The cost of spin 37/2 in Tl⁴²⁺

In atomic units and in the continuum, 39 electrons around a fixed charge 81 have H = Σ (pᵢ²/2 − 81/rᵢ) + Σ 1/rᵢⱼ, with 741 pairs. E is the lowest energy, and E′ the lowest with 38 spins up and 1 down (total spin at least 37/2). Bound Δ = E′ − E.

Final and intermediate bounds are rounded outwards (lower ones down, upper ones up), with their coefficients rounded in the safe direction. Percentages come from the printed numbers.

1. Bare shells. Each spin has n² places at −6561/(2n²). Freely filled, the shells hold 2, 8, 18, 11. At spin 37/2 they hold 1, 4, 9, 16, 8 up and 1 down. Without repulsion,
E ≥ −(6561/2)·(2 + 8/4 + 18/9 + 11/16) = −702027/32 ≥ −21939,
E′ ≥ −(6561/2)·(2 + 4/4 + 9/9 + 16/16 + 8/25) ≥ −17453.

2. Screened shells. Let v = δ/(e^(δr) − 1). Lowering the centrifugal 1/r² to v² + δv makes −81v solvable (Eckart), with levels −(81/n − nδ/2)²/2 for all ℓ < n. Once n²δ ≥ 162 a level counts as 0, which is higher. The two fillings give at least
S = −(81 − δ/2)² − 4(81/2 − δ)² − 9(27 − 3δ/2)² = −19683 + 1134δ − 49δ²/2, if δ ≥ 81/8, which unbinds n = 4 and leaves 11 of the 39 at zero energy;
S′ = −(81 − δ/2)² − 2(81/2 − δ)² − (9/2)(27 − 3δ/2)² − 8(81/4 − 2δ)² = −32805/2 + 2511δ/2 − 355δ²/8, if δ ≥ 6.48, which unbinds n = 5 and leaves 8 of the 39 at zero energy.
A cloud with potential Q(1/r − v) turns p²/2 − 81/r into Q/81 of the screened operator plus 1 − Q/81 of the bare one, and each is filled separately.

3. Onsager's inequality. The kernel (1 − e^(−μr))/r < 1/r is positive definite, and completing its square about a potential u(r)/r with u(0) = 0 gives Σ 1/rᵢⱼ ≥ Σ u(rᵢ)/rᵢ − ½∫(u′² + u″²/μ²)dr − 39μ/2. For u = Q(1 − rv) the integral term is Q²(δ + δ³/(5μ²))(15 − π²)/36, and (15 − π²)/36 < 1/7. Here and below, the rows show each energy's best Q from a scan of integers, and one other.
Q = 39, μ = 1.6δ: E ≥ (13/27)S − (14/27)·21939 − (1521/7 + 1521/(35·1.6²) + 39·1.6/2)δ ≥ −20853 + 280.5δ − 11.80δ², at least −19187 for δ = 12.
Q = 44, μ = 1.8δ: E ≥ (44/81)S − (37/81)·21939 − (1936/7 + 1936/(35·1.8²) + 39·1.8/2)δ ≥ −20714 + 287.2δ − 13.31δ², at least −19166 for δ = 11.
Q = 39, μ = 1.6δ: E′ ≥ (13/27)S′ − (14/27)·17453 − (1521/7 + 1521/(35·1.6²) + 39·1.6/2)δ ≥ −16948 + 339.0δ − 21.37δ², at least −15604 for δ = 7.9.
Q = 44, μ = 1.8δ: E′ ≥ (44/81)S′ − (37/81)·17453 − (1936/7 + 1936/(35·1.8²) + 39·1.8/2)δ ≥ −16883 + 353.2δ − 24.11δ², at least −15590 for δ = 7.3.

4. Trial states. For this bound, take the fillings 1s² 2p⁶ 2s² 3d¹⁰ 3s² 3p⁶ 4f¹¹ and 1s² 2p³ 2s¹ 3d⁵ 3s¹ 3p³ 4f⁷ 4s¹ 4p³ 4d⁵ 5g⁸, which needn't be the atom's own. Average over determinants and drop exchange. By Newton's theorem each pair repels by at most ⟨1/r⟩ of its later member, so each subshell sees a point charge Z* and can be hydrogenic. Within a nodeless one there is a further factor 1 − C(4n, 2n)/16ⁿ, at most 5/8 for 1s, 0.73 for 2p, 0.78 for 3d, 0.81 for 4f and 0.83 for 5g. Some combination of hydrogenic 3d and 4d is orthogonal to the 3d already chosen, and serves as 4d with energy at most −Z*²/32; likewise for 2s, 3s, 3p, 4s and 4p.
1s²: Z* = 81 − 5/16 = 80.6875, energy −2·80.6875²/2 ≤ −6510
2p⁶: Z* = 81 − 2 − 2.5·0.73 = 77.175, energy −6·77.175²/8 ≤ −4466
2s²: Z* = 81 − 8 − 0.5 = 72.5, energy −2·72.5²/8 ≤ −1314
3d¹⁰: Z* = 81 − 10 − 4.5·0.78 = 67.49, energy −10·67.49²/18 ≤ −2530
3s²: Z* = 81 − 20 − 0.5 = 60.5, energy −2·60.5²/18 ≤ −406
3p⁶: Z* = 81 − 22 − 2.5 = 56.5, energy −6·56.5²/18 ≤ −1064
4f¹¹: Z* = 81 − 28 − 5·0.81 = 48.95, energy −11·48.95²/32 ≤ −823
The sum gives E ≤ −17113.
1s²: Z* = 81 − 5/16 = 80.6875, energy −2·80.6875²/2 ≤ −6510
2p³ (3↑, 0↓): Z* = 81 − 2 − 0.73 = 78.27, energy −3·78.27²/8 ≤ −2297
2s¹ (1↑, 0↓): Z* = 81 − 5 = 76, energy −76²/8 = −722
3d⁵ (5↑, 0↓): Z* = 81 − 6 − 2·0.78 = 73.44, energy −5·73.44²/18 ≤ −1498
3s¹ (1↑, 0↓): Z* = 81 − 11 = 70, energy −70²/18 ≤ −272
3p³ (3↑, 0↓): Z* = 81 − 12 − 1 = 68, energy −3·68²/18 ≤ −770
4f⁷ (7↑, 0↓): Z* = 81 − 15 − 3·0.81 = 63.57, energy −7·63.57²/32 ≤ −884
4s¹ (1↑, 0↓): Z* = 81 − 22 = 59, energy −59²/32 ≤ −108
4p³ (3↑, 0↓): Z* = 81 − 23 − 1 = 57, energy −3·57²/32 ≤ −304
4d⁵ (5↑, 0↓): Z* = 81 − 26 − 2 = 53, energy −5·53²/32 ≤ −438
5g⁸ (8↑, 0↓): Z* = 81 − 31 − 3.5·0.83 = 47.095, energy −8·47.095²/50 ≤ −354
The sum gives E′ ≤ −14157.

Result: Δ ≥ 17113 − 15590 = 1523 and Δ ≤ 19166 − 14157 = 5009. So the ground state of Tl⁴²⁺ has spin at most 35/2. The bare shells alone give Δ ≥ −340, so the proof needs the screening. The interval from 1523 to 5009 is 77.7% as wide as the bare value of Δ, which step 1 puts at 21939 − 17453 = 4486. A numerical mean field gives −17828 and −14660, so Δ ≈ 3168 (uncertified).

Second case. The cost of spin 35/2 in Ce¹⁹⁺. 39 electrons around a fixed charge 58 have H = Σ (pᵢ²/2 − 58/rᵢ) + Σ 1/rᵢⱼ, with 741 pairs. E is the lowest energy, and E′ the lowest with 37 spins up and 2 down (total spin at least 35/2).

1. Bare shells. Each spin has n² places at −1682/n². Freely filled, the shells hold 2, 8, 18, 11. At spin 35/2 they hold 1, 4, 9, 16, 7 up and 1, 1 down. Without repulsion,
E ≥ −1682·(2 + 8/4 + 18/9 + 11/16) = −89987/8 ≥ −11249,
E′ ≥ −1682·(2 + 5/4 + 9/9 + 16/16 + 7/25) ≥ −9302.

2. Screened shells. The two fillings give at least
S = −(58 − δ/2)² − 4(29 − δ)² − 9(58/3 − 3δ/2)² = −10092 + 812δ − 49δ²/2, if δ ≥ 29/4, which unbinds n = 4 and leaves 11 of the 39 at zero energy;
S′ = −(58 − δ/2)² − (5/2)(29 − δ)² − (9/2)(58/3 − 3δ/2)² − 8(29/2 − 2δ)² = −17661/2 + 928δ − 359δ²/8, if δ ≥ 4.64, which unbinds n = 5 and leaves 7 of the 39 at zero energy.

3. Onsager's inequality. The kernel (1 − e^(−μr))/r < 1/r is positive definite, and completing its square about a potential u(r)/r with u(0) = 0 gives Σ 1/rᵢⱼ ≥ Σ u(rᵢ)/rᵢ − ½∫(u′² + u″²/μ²)dr − 39μ/2.
Q = 39, μ = 1.6δ: E ≥ (39/58)S − (19/58)·11249 − (1521/7 + 1521/(35·1.6²) + 39·1.6/2)δ ≥ −10472 + 280.5δ − 16.48δ², at least −9279 for δ = 8.5.
Q = 44, μ = 1.8δ: E ≥ (22/29)S − (7/29)·11249 − (1936/7 + 1936/(35·1.8²) + 39·1.8/2)δ ≥ −10372 + 287.2δ − 18.59δ², at least −9263 for δ = 7.7.
Q = 39, μ = 1.6δ: E′ ≥ (39/58)S′ − (19/58)·9302 − (1521/7 + 1521/(35·1.6²) + 39·1.6/2)δ ≥ −8985 + 358.5δ − 30.18δ², at least −7921 for δ = 5.9.
Q = 43, μ = 1.8δ: E′ ≥ (43/58)S′ − (15/58)·9302 − (1849/7 + 1849/(35·1.8²) + 39·1.8/2)δ ≥ −8953 + 372.4δ − 33.27δ², at least −7911 for δ = 5.6.

4. Trial states.
1s²: Z* = 58 − 5/16 = 57.6875, energy −2·57.6875²/2 ≤ −3327
2p⁶: Z* = 58 − 2 − 2.5·0.73 = 54.175, energy −6·54.175²/8 ≤ −2201
2s²: Z* = 58 − 8 − 0.5 = 49.5, energy −2·49.5²/8 ≤ −612
3d¹⁰: Z* = 58 − 10 − 4.5·0.78 = 44.49, energy −10·44.49²/18 ≤ −1099
3s²: Z* = 58 − 20 − 0.5 = 37.5, energy −2·37.5²/18 ≤ −156
3p⁶: Z* = 58 − 22 − 2.5 = 33.5, energy −6·33.5²/18 ≤ −374
4f¹¹: Z* = 58 − 28 − 5·0.81 = 25.95, energy −11·25.95²/32 ≤ −231
The sum gives E ≤ −8000.
1s²: Z* = 58 − 5/16 = 57.6875, energy −2·57.6875²/2 ≤ −3327
2p⁴ (3↑, 1↓): Z* = 58 − 2 − 1.5·0.73 = 54.905, energy −4·54.905²/8 ≤ −1507
2s¹ (1↑, 0↓): Z* = 58 − 6 = 52, energy −52²/8 = −338
3d⁵ (5↑, 0↓): Z* = 58 − 7 − 2·0.78 = 49.44, energy −5·49.44²/18 ≤ −678
3s¹ (1↑, 0↓): Z* = 58 − 12 = 46, energy −46²/18 ≤ −117
3p³ (3↑, 0↓): Z* = 58 − 13 − 1 = 44, energy −3·44²/18 ≤ −322
4f⁷ (7↑, 0↓): Z* = 58 − 16 − 3·0.81 = 39.57, energy −7·39.57²/32 ≤ −342
4s¹ (1↑, 0↓): Z* = 58 − 23 = 35, energy −35²/32 ≤ −38
4p³ (3↑, 0↓): Z* = 58 − 24 − 1 = 33, energy −3·33²/32 ≤ −102
4d⁵ (5↑, 0↓): Z* = 58 − 27 − 2 = 29, energy −5·29²/32 ≤ −131
5g⁷ (7↑, 0↓): Z* = 58 − 32 − 3·0.83 = 23.51, energy −7·23.51²/50 ≤ −77
The sum gives E′ ≤ −6979.

Result: Δ ≥ 8000 − 7911 = 89 and Δ ≤ 9263 − 6979 = 2284. So the ground state of Ce¹⁹⁺ has spin at most 33/2. The bare shells alone give Δ ≥ −1302, so the proof needs the screening. The interval from 89 to 2284 is 113% as wide as the bare value of Δ, which step 1 puts at 11249 − 9302 = 1947. A numerical mean field gives −8424 and −7287, so Δ ≈ 1137 (uncertified).